How much charge puts SiH¹⁴⁺'s 4fφ level at −7.03125?

An electron in ℝ³ has H = −½Δ − λ(14/r_A + 1/r_B) in atomic units, with A and B fixed 0.8 apart. 4fφ is the lowest level with axial angular momentum 3. We enclose the coupling λ at which its energy is −7.03125.

Bounds are rounded outwards (lower ones down, upper ones up), and the denominator ⟨P·WP⟩ is rounded down. Gaps come from the printed bounds.

Put ξ = (r_A+r_B)/0.8, η = (r_B−r_A)/0.8 and ψ = (x+iy)³e^(−1.5ξ)P(ξ,η), with AB along z. Times 2r_Ar_B, the equation becomes LP = λWP, with W = 12ξ + 10.4η ≥ 1.6 and
LP = −(ξ²−1)(P_ξξ − 3P_ξ) − 8ξ(P_ξ − 1.5P) − (1−η²)(P_ηη − 2.25P) + 8ηP_η.
L is symmetric for the weight [(ξ²−1)(1−η²)]³e^(−3ξ), under which ξ and η are independent, with ⟨ξ⟩ = 392/141, ⟨ξ²⟩ = 3559/423, ⟨η²⟩ = 1/9, ⟨η⁴⟩ = 1/33, ⟨η⁶⟩ = 5/429, ⟨η⁸⟩ = 7/1287 and ⟨η¹⁰⟩ = 7/2431.

λ is the lowest eigenvalue of this problem, and Temple's bound needs a floor ρ under the second. The values of 1/λ are the eigenvalues of the attraction relative to −½Δ + 7.03125. For one charge Z they are (4/15)Z times 1/4 (once), 1/5, 1/6, …, from hydrogen's levels at m = 3. By Weyl's inequality, the sum's second is at most A's second plus B's first. So 1/λ₂ ≤ (56/15)(1/5) + (4/15)(1/4), and ρ = 75/61 will do. Adding the two top ones already gives λ ≥ 1.

L acts as
L(1) = 2.25 + 12ξ − 2.25η²,
L(η) = 10.25η + 12ξη − 2.25η³,
L(η²) = −2 + 20.25η² + 12ξη² − 2.25η⁴,
L(η³) = −6η + 32.25η³ + 12ξη³ − 2.25η⁵,
so P = 3 + 4η + 3η² + η³ has LP = 0.75 + 36ξ + 35η + 48ξη + 54η² + 36ξη² + 23.25η³ + 12ξη³ − 6.75η⁴ − 2.25η⁵ and WP = 36ξ + 31.2η + 48ξη + 41.6η² + 36ξη² + 31.2η³ + 12ξη³ + 10.4η⁴.
Then ⟨P·LP⟩/⟨P·WP⟩ ≈ 488.0112/481.7787, the mean, is between 1.01293 and 1.01294, so λ ≤ 1.01294. The residual f = LP − 1.01WP is
0.75 − 0.36ξ + 3.488η − 0.48ξη + 11.984η² − 0.36ξη² − 8.262η³ − 0.12ξη³ − 17.254η⁴ − 2.25η⁵.
Averaged over η, f² is about 3.362 − 1.405ξ + 0.1916ξ², and its exact coefficients give ⟨f²⟩ ≤ 1.07. The variance is at most ⟨f²/W⟩/⟨P·WP⟩, and W ≥ 1.6 puts that under 1.07/(1.6×481.7787) ≤ 0.00139. Temple's bound, mean − variance/(ρ − mean), is λ ≥ 1.01293 − 0.00139/(75/61 − 1.01294) ≥ 1.0065.

Goerisch's device recovers what W ≥ 1.6 wastes: for any polynomial w, ⟨f²/W⟩ ≤ 2⟨fw⟩ − ⟨Ww²⟩ + ⟨(f−Ww)²⟩/1.6. From 0.669 at w = 0, the best w of degrees (0,1) in ξ and η gives 0.598 (λ ≥ 1.00719), (1,2) gives 0.428 (λ ≥ 1.00882), (1,4) gives 0.0629 (λ ≥ 1.01232), (2,6) gives 0.0437 (λ ≥ 1.01251) and (4,8) gives 0.0393 (λ ≥ 1.01255).

At w = 0, dropping any term but the 3 from 3 + 4η + 3η² + η³ leaves only λ ≤ 1.06 without 4η, [0.56, 1.03] without 3η² and [0.962, 1.014] without η³.

Lehmann's method maximizes Temple's bound over all P of given degrees in ξ and η, still with ρ = 75/61. The small w has the same degrees as P, and the large w, which the gap refers to, one more in ξ and two more in η. Each row raises whichever degree turns out to help more.
degrees | λ ≥ (small w) | λ ≥ (large w) | λ ≤ | gap/λ | time
(0,0) | none | 0.948 | 1.060 | 11% | 1 ms
(0,1) | 0.911 | 1.005 | 1.019 | 1.4% | 2 ms
(0,2) | 0.9996 | 1.0115 | 1.0133 | 0.18% | 3 ms
(0,3) | 1.01071 | 1.01258 | 1.01289 | 0.031% | 4 ms
(1,3) | 1.01241 | 1.01274 | 1.01285 | 0.011% | 10 ms
(1,4) | 1.012698 | 1.012803 | 1.012832 | 0.0029% | 20 ms
(2,4) | 1.0127928 | 1.0128224 | 1.0128295 | 0.00070% | 40 ms
(3,4) | 1.0128071 | 1.0128256 | 1.0128293 | 0.00037% | 70 ms
(3,5) | 1.01282527 | 1.01282804 | 1.01282896 | 9.1×10⁻⁵% | 0.1 s

By scaling, charges 14 and 1 at the distance 0.8λ have the energy (−7.03125)/λ². By the virial theorem, distance times energy falls as they part, so SiH¹⁴⁺ at 0.8 has 4fφ above (−7.03125)/1.012828 ≥ −6.943.